Closed-form bounds for an acyclic C₁₄H₁₆ hydrocarbon in the Hubbard model

The molecule is C₁₄H₁₆, with the SMILES C=CC(=C)C(C(=C)C=C)=C(C=C)C=C. Its 14 carbons, numbered in that order, have one π orbital each, and the 13 bonds are 1–2–3–4, 5–6–7, 8–9, 10–11–12, 13–14, 3–5, 5–10, 6–8 and 10–13. The Hamiltonian is H = −t Σ hᵢⱼ + U Σ nᵢ↑nᵢ↓, where hᵢⱼ = Σσ (c†ᵢσ cⱼσ + h.c.) hops along a bond. Here t = 1 and U = 12, so energies are in units of t.

We bracket E₀, the lowest energy of this finite lattice model with 14 π electrons, from the bond graph and its spectrum. Working figures are rounded, while bounds come from interval arithmetic.

Bounds are rounded outwards (lower ones down, upper ones up), and working figures to the nearest. Gaps and percentages come from the printed bounds, and a percentage after “at least” is rounded down.

The graph is bipartite, with the seven atoms 1, 3, 6, 9, 10, 12 and 14 on one sublattice and seven on the other, so by Lieb's theorem the ground state has spin 0. Its adjacency matrix A has no zero eigenvalues, and the eigenvalues are ±x, where y = x² solves y⁷ − 13y⁶ + 62y⁵ − 138y⁴ + 150y³ − 78y² + 17y − 1 = 0. So x = 2.30504, 1.69389, 1.61803, 1, 0.85285, 0.61803 and 0.30031. Dropping the repulsion gives E₀ ≥ −2Σx ≥ −16.777.

At half filling the repulsion equals 6Σ(nᵢ − 1)². Give each atom all of its repulsion and half of each hop. Its d neighbours act as one orbital with hopping √d/2, so that star's lowest energy is 3 − √(9 + d). With six of degree 1, four of degree 2 and four of degree 3, E₀ ≥ −6×0.1623 − 4×0.3167 − 4×0.4642 = −4.0974.

Langer and Mattis's bound splits H − 42 by spin, into two copies of Tσ + 3Σsᵢ(nᵢσ − ½), where Tσ is one spin's hopping and sᵢ = 2nᵢ,−σ − 1 = ±1 is conserved. With s the diagonal matrix of those signs, each is at least −½tr√(A² + 9 − 3(As + sA)). Changing sign on one sublattice reverses only the last term, so by concavity it can be dropped:
E₀ ≥ 42 − tr√(A² + 9) ≈ 42 − 2(3.7833 + 3.4452 + 3.4085 + 3.1623 + 3.1189 + 3.0630 + 3.0150) = −3.9924, and the certified bound is E₀ ≥ −3.993.

For upper bounds, let the two spins fill the negative levels of −A with opposite staggered potentials ±Δ. At Δ = 5.8, with ω = √(x² + Δ²), each eigenvalue ±x contributes −x²/ω to the hopping energy and Δ/ω to the total staggered moment.

x | eigenvalues | ω | x²/ω | Δ/ω
2.30504 | 2 | 6.24125 | 0.85131 | 0.92930
1.69389 | 2 | 6.04229 | 0.47486 | 0.95990
1.61803 | 2 | 6.02146 | 0.43478 | 0.96322
1.00000 | 2 | 5.88558 | 0.16991 | 0.98546
0.85285 | 2 | 5.86237 | 0.12407 | 0.98936
0.61803 | 2 | 5.83283 | 0.06548 | 0.99437
0.30031 | 2 | 5.80777 | 0.01553 | 0.99866

The hopping energy is −4.27188, and the moment per atom is m = 0.974324. Each atom's double occupancy is (1 − mᵢ²)/4, and uneven moments only lower the total, so this spin-density wave's repulsion is at most 42(1 − m²) ≈ 2.12910, and E₀ ≤ −2.142. A self-consistent unrestricted determinant reaches −2.148, with |n↑ − n↓| = 0.99 (1, 4, 7, 9, 12, 14), 0.97 (2, 8, 11, 13) and 0.96 (3, 5, 6, 10) on the atoms in brackets.

A product of singlets puts the two-electron ground state on 1–2, 3–4, 5–10, 6–7, 8–9, 11–12 and 13–14 (6 − √40 = −0.32456 each). The other six bonds average to zero, so E₀ ≤ −2.271.

With the product of singlets, −3.993 ≤ E₀ ≤ −2.271, a gap of 76% of that state's binding energy from separate atoms. A matrix-product state of bond dimension 200 reaches −2.989, so at least 41% of that gap is on the upper side. The ground state is also a trial state at any other U′, with energy E₀ + (U′ − 12)D, where D = Σ⟨nᵢ↑nᵢ↓⟩. Langer and Mattis's bound is −6.114 at U′ = 7 and −1.961 at U′ = 26, so (−1.961 + 2.989)/14 ≤ D ≤ (−2.989 + 6.114)/5. The mean double occupancy D/14 therefore lies between 0.005 and 0.045.